Rydberg blockade on an 11-site patch of the kagome lattice, at detuning Δ = 0.5

11 atoms sit on a triangular grid of spacing 1 (dots are empty):
 .   .   1   2   3
   .   .   4   .
 .   5   6   7   .
   .   8   .   .
 9  10  11   .   .
A radius of 1.3 blockades 14 pairs: 1–2, 1–4, 2–3, 2–4, 4–6, 4–7, 5–6, 5–8, 6–7, 6–8, 8–10, 8–11, 9–10, 10–11. No such pair may be doubly excited. In units of half the Rabi frequency, H = −Σ σˣᵢ − Δk on the allowed configurations, where k counts excited atoms and Δ = 0.5. Bound the lowest energy E₀.

Bounds, including those on Hψ/ψ, ⟨k⟩ and the cliques' levels, are rounded outwards (lower ones down, upper ones up). Widths come from the printed bounds.

Keeping the blockade only inside the cliques {1}, {2,3}, {4,6,7}, {5}, {8,10,11}, {9} enlarges the space, which can only lower the energy. Each clique is then a superatom whose drive grows as √size, with lowest level −(0.5 + √(0.25 + 4×3))/2 = −2, −(0.5 + √(0.25 + 4×2))/2 > −1.687 and −(0.5 + √(0.25 + 4×1))/2 > −1.281, so E₀ ≥ −2×2 − 1.687 − 3×1.281 = −9.53.

Off-diagonal elements are ≤ 0, so E₀ ≥ min Hψ/ψ for any ψ > 0 (Barta). The N(k) configurations with k excitations leave at most F(k) atoms free to be excited. Take ψ = 0.89ᵏ. Then Hψ/ψ (last column) is lowest for an excited set that leaves the most free:
k | N | such a set | its free atoms | F | −k/0.89 − 0.5k − 0.89F ≥
0 | 1 | {} | {1…11} | 11 | −9.79
1 | 11 | {3} | {1,4…11} | 9 | −9.64
2 | 41 | {1,3} | {5…11} | 7 | −9.48
3 | 63 | {1,3,7} | {5,8,9,10,11} | 5 | −9.33
4 | 41 | {1,3,5,7} | {9,10,11} | 3 | −9.17
5 | 11 | {1,3,5,7,9} | {11} | 1 | −9.01
6 | 1 | {1,3,5,7,9,11} | {} | 0 | −9.75
So this ψ gives E₀ ≥ −9.79. From above, ψ = 0.85ᵏ weights the rows by N×0.7225ᵏ ≈ 1, 7.95, 21.4, 23.8, 11.2, 2.17, 0.142. The unrounded weights give ⟨k⟩ ≥ 2.6394, so E₀ ≤ −(0.5 + 2/0.85)⟨k⟩ ≤ −7.53.

Now let ψ be any function of k. Barta gives E₀ ≥ −9.29 if every ratio r(k) = ψ(k+1)/ψ(k) has F(k)r(k) ≤ 9.29 − 0.5k − k/r(k−1). Rounding each down:
  r(0) = 9.29/11 → 0.844
  r(1) = (9.29 − 0.5 − 1/0.844)/9 → 0.845
  r(2) = (9.29 − 1 − 2/0.845)/7 → 0.846
  r(3) = (9.29 − 1.5 − 3/0.846)/5 → 0.848
  r(4) = (9.29 − 2 − 4/0.848)/3 → 0.857
  r(5) = (9.29 − 2.5 − 5/0.857)/1 → 0.955
and finally 9.29 − 3 − 6/0.955 ≈ 0.0073 ≥ 0. This is a tridiagonal eigenproblem with squared off-diagonals (k+1)F(k) = 11, 18, 21, 20, 15, 6. Rayleigh's upper bound replaces F(k) by its mean (k+1)N(k+1)/N(k), giving 11, 2²×41/11 ≈ 14.9, 3²×63/41 ≈ 13.8, 4²×41/63 ≈ 10.4, 5²×11/41 ≈ 6.71, 6²×1/11 ≈ 3.27.

Or each excited atom brings its own factor:
atoms | neighbours | factor | true occupation ≈
3, 9 | 3: {2} | 1.13 | 0.55
1, 11 | 1: {2,4} | 1.05 | 0.49
5, 7 | 5: {6,8} | 1.05 | 0.49
2, 10 | 2: {1,3,4} | 0.43 | 0.04
4, 8 | 4: {1,2,6,7} | 0.42 | 0.04
6 | 6: {4,5,7,8} | 0.42 | 0.04
Of the 169 configurations, none is worse than the first of these three:
  none excited, all free: −4×1.05 − 2×0.43 − 2×1.13 − 3×0.42 ≥ −8.580
  {1,3,5,7,9,11} excited, none free: −3 − 4/1.05 − 2/1.13 ≥ −8.580
  {1,3,5,7,10} excited, none free: −2.5 − 3/1.05 − 1/1.13 − 1/0.43 ≥ −8.568
So E₀ ≥ −8.580, against −9.79 with one factor.

Barta's and Rayleigh's bounds, each optimized separately, with parameters counted after symmetry and widths relative to the 5.0851 that driving provably gains below −3:
  ψ(k), from the two tridiagonal eigenvalues (6 parameters): [−9.2877, −7.5839], 34%
  a factor per excited atom (6 parameters): [−8.5729, −8.0721], 9.8%
  × a function of k (11 parameters): [−8.4076, −8.0764], 6.5%
  × a factor per free atom (14 parameters): [−8.1398, −8.0848], 1.1%
  × pair factors at distance 2 in the blockade graph (20 parameters): [−8.1044, −8.0851], 0.38%
  eigenvector (all 169 configurations): [−8.0852, −8.0851]

Eigenvectors also give E₀ ≥ −7.3263 at Δ = 0.25 and −8.9466 at 0.75. By concavity in Δ, the ground state's ⟨k⟩ lies between 4(8.0851 − 7.3263) = 3.0352 and 4(8.9466 − 8.0851) = 3.446.